The order of the low levels of He₄H⁷⁺ (centred square, R = 2.5 bohr)

Two electrons move in the continuum around fixed nuclei: He(1), He(2), He(3) and He(4) go round a square, at a distance R from H at its centre, where R = 2.5. In atomic units Ĥ = h₁ + h₂ + 1/r₁₂, with h = −∇²/2 − 1/r_H − 2/r_He(1) − 2/r_He(2) − 2/r_He(3) − 2/r_He(4). Energies omit the nuclear repulsion, 4·2/2.5 + 4·4/3.536 + 2·4/5 ≈ 9.325. The point group is D4h, with H at (0, 0, 0) and He(1) at (2.50, 0, 0) and the others placed by symmetry. Levels are numbered 1¹A₁g, 2¹A₁g, … in each sector. How much of their order can be proved?

Bounds are rounded outwards (lower ones down, upper ones up). Gaps come from the printed numbers.

The states of h below −2.46 are counted by the eigenvalues above 1 of its Birman–Schwinger kernel. Expanding that in 1925 Sturmians, with a bound on the rest, shows that eigenvalue number 10 is at most 0.961, so there are only 9: 2×a₁g + 2×eu + b₁g + a₂u + b₂g. Gaussian orbitals |i⟩ approximate those, and eg + a₁g + 2×eu + b₂u + b₁g + b₂g more allow for correlation. Bounds on their residuals prove h ≥ Σ eᵢ|i⟩⟨i| − 2.46(1 − P), where P projects on all 19. These are the main ones used below, with their radius about the centre of charge, their mean inverse distance from each kind of centre (which shows where they sit) and their e:

orbital | √⟨r²⟩ | ⟨1/r_H⟩ | ⟨1/r_He(1)⟩ | e
1a₁g | 2.32 | 0.55 | 0.62 | −4.057
1eu | 2.52 | 0.43 | 0.68 | −3.962
1b₁g | 2.57 | 0.41 | 0.71 | −3.916
2a₁g | 1.69 | 1.14 | 0.49 | −3.425

Without repulsion a configuration has its bare energy, the sum of its e. A state with an electron outside P is only known to lie above −4.057 − 2.46 = −6.517, a ceiling on every bound from these orbitals. Bazley's projection restores part of the repulsion: by Cauchy–Schwarz, 1/r₁₂ is at least the operator that is (Q r₁₂ Q)⁻¹ on a set Q of configurations and 0 elsewhere, so that replacement lowers every level. Here Q holds all 361 products, and the true Ĥ in the same space gives upper bounds (87 s). Each gap is relative to the level's distance below the one-electron ion at −4.057.

level | leading configuration (uncertified) | its bare energy | lower | upper | gap
1¹A₁g | (1a₁g)² 74% | −4.057 − 4.057 = −8.114 | −7.799 | −7.793 | 0.16%
1³Eu | 1a₁g 1eu 90% | −4.057 − 3.962 = −8.019 | −7.764 | −7.760 | 0.11%
1¹B₁g | 1a₁g 1b₁g 53% | −4.057 − 3.916 = −7.973 | −7.732 | −7.728 | 0.11%
1³B₁g | 1a₁g 1b₁g 99% | −4.057 − 3.916 = −7.973 | −7.668 | −7.661 | 0.19%
1¹Eu | 1a₁g 1eu 60% | −4.057 − 3.962 = −8.019 | −7.658 | −7.651 | 0.19%
1³A₂g | (1eu)² over 99% | −3.962 − 3.962 = −7.924 | −7.631 | −7.625 | 0.17%
1¹B₂g | (1eu)² over 99% | −3.962 − 3.962 = −7.924 | −7.630 | −7.625 | 0.14%
2³Eu | 1eu 1b₁g 91% | −3.962 − 3.916 = −7.878 | −7.616 | −7.610 | 0.17%
2¹A₁g | (1b₁g)² 65% | −3.916 − 3.916 = −7.832 | −7.614 | −7.607 | 0.20%
3¹A₁g | 1a₁g 2a₁g 61% | −4.057 − 3.425 = −7.482 | −7.152 | −7.109 | 1.4%
2¹Eu | 1eu 2a₁g 60% | −3.962 − 3.425 = −7.387 | −7.151 | −7.101 | 1.6%
2¹B₁g | 1b₁g 2a₁g 54% | −3.916 − 3.425 = −7.341 | −7.147 | −7.086 | 2.0%
1³A₁g | 1a₁g 2a₁g 99% | −4.057 − 3.425 = −7.482 | −7.105 | −7.090 | 0.49%
3³Eu | 1eu 2a₁g 98% | −3.962 − 3.425 = −7.387 | −7.018 | −7.007 | 0.37%
2³B₁g | 1b₁g 2a₁g 98% | −3.916 − 3.425 = −7.341 | −6.977 | −6.967 | 0.34%
4¹A₁g | (1eu)² 32% | −3.962 − 3.962 = −7.924 | −6.874 | −6.714 | 6.0%
3¹Eu | 1eu 2a₁g 33% | −3.962 − 3.425 = −7.387 | −6.849 | −6.699 | 5.7%
3¹B₁g | 1b₁g 2a₁g 39% | −3.916 − 3.425 = −7.341 | −6.824 | −6.684 | 5.3%

The same calculation puts every other level at −6.517 or above, so exactly 8·1 + 3·2 + 4·3 + 3·6 = 44 states lie lower, counting each level's spin and spatial degeneracy. The proved order is 1¹A₁g < 1³Eu < 1¹B₁g < 1³B₁g < 1¹Eu < {1³A₂g, 1¹B₂g} < {2³Eu, 2¹A₁g} < {3¹A₁g, 2¹Eu, 2¹B₁g, 1³A₁g} < 3³Eu < 2³B₁g < {4¹A₁g, 3¹Eu, 3¹B₁g}, with chains of overlapping enclosures in braces. Within braces, 3¹A₁g lies below 1³A₁g. Repulsion puts 2¹B₁g below 3³Eu, although 1b₁g 2a₁g starts 0.046 above 1eu 2a₁g.

Separate Temple–Lehmann bounds with correlated Gaussians, listed only where they beat Bazley's and at least halve the gap, narrow 1¹A₁g to [−7.795513, −7.794519] and 1¹B₁g to [−7.7291289, −7.7290662].

Where one configuration makes up at least half of both a triplet and a singlet of the same symmetry, the best of these enclosures test Hund's rule. The means are those of the pure configuration in each spin:

configuration | levels | ⟨r₁₂⟩ | ⟨1/r₁₂⟩ | singlet − triplet | lower level
1a₁g 1eu | 1³Eu, 1¹Eu | 3.94, 2.31 | 0.276, 0.704 | [0.102, 0.113] | triplet
1a₁g 1b₁g | 1³B₁g, 1¹B₁g | 3.37, 2.93 | 0.316, 0.669 | [−0.0681289, −0.0610662] | singlet
1a₁g 2a₁g | 1³A₁g, 3¹A₁g | 2.75, 2.54 | 0.402, 0.585 | [−0.062, −0.004] | singlet
1eu 2a₁g | 3³Eu, 2¹Eu | 2.99, 2.68 | 0.387, 0.498 | [−0.144, −0.083] | singlet
1b₁g 2a₁g | 2³B₁g, 2¹B₁g | 2.94, 2.81 | 0.380, 0.492 | [−0.180, −0.109] | singlet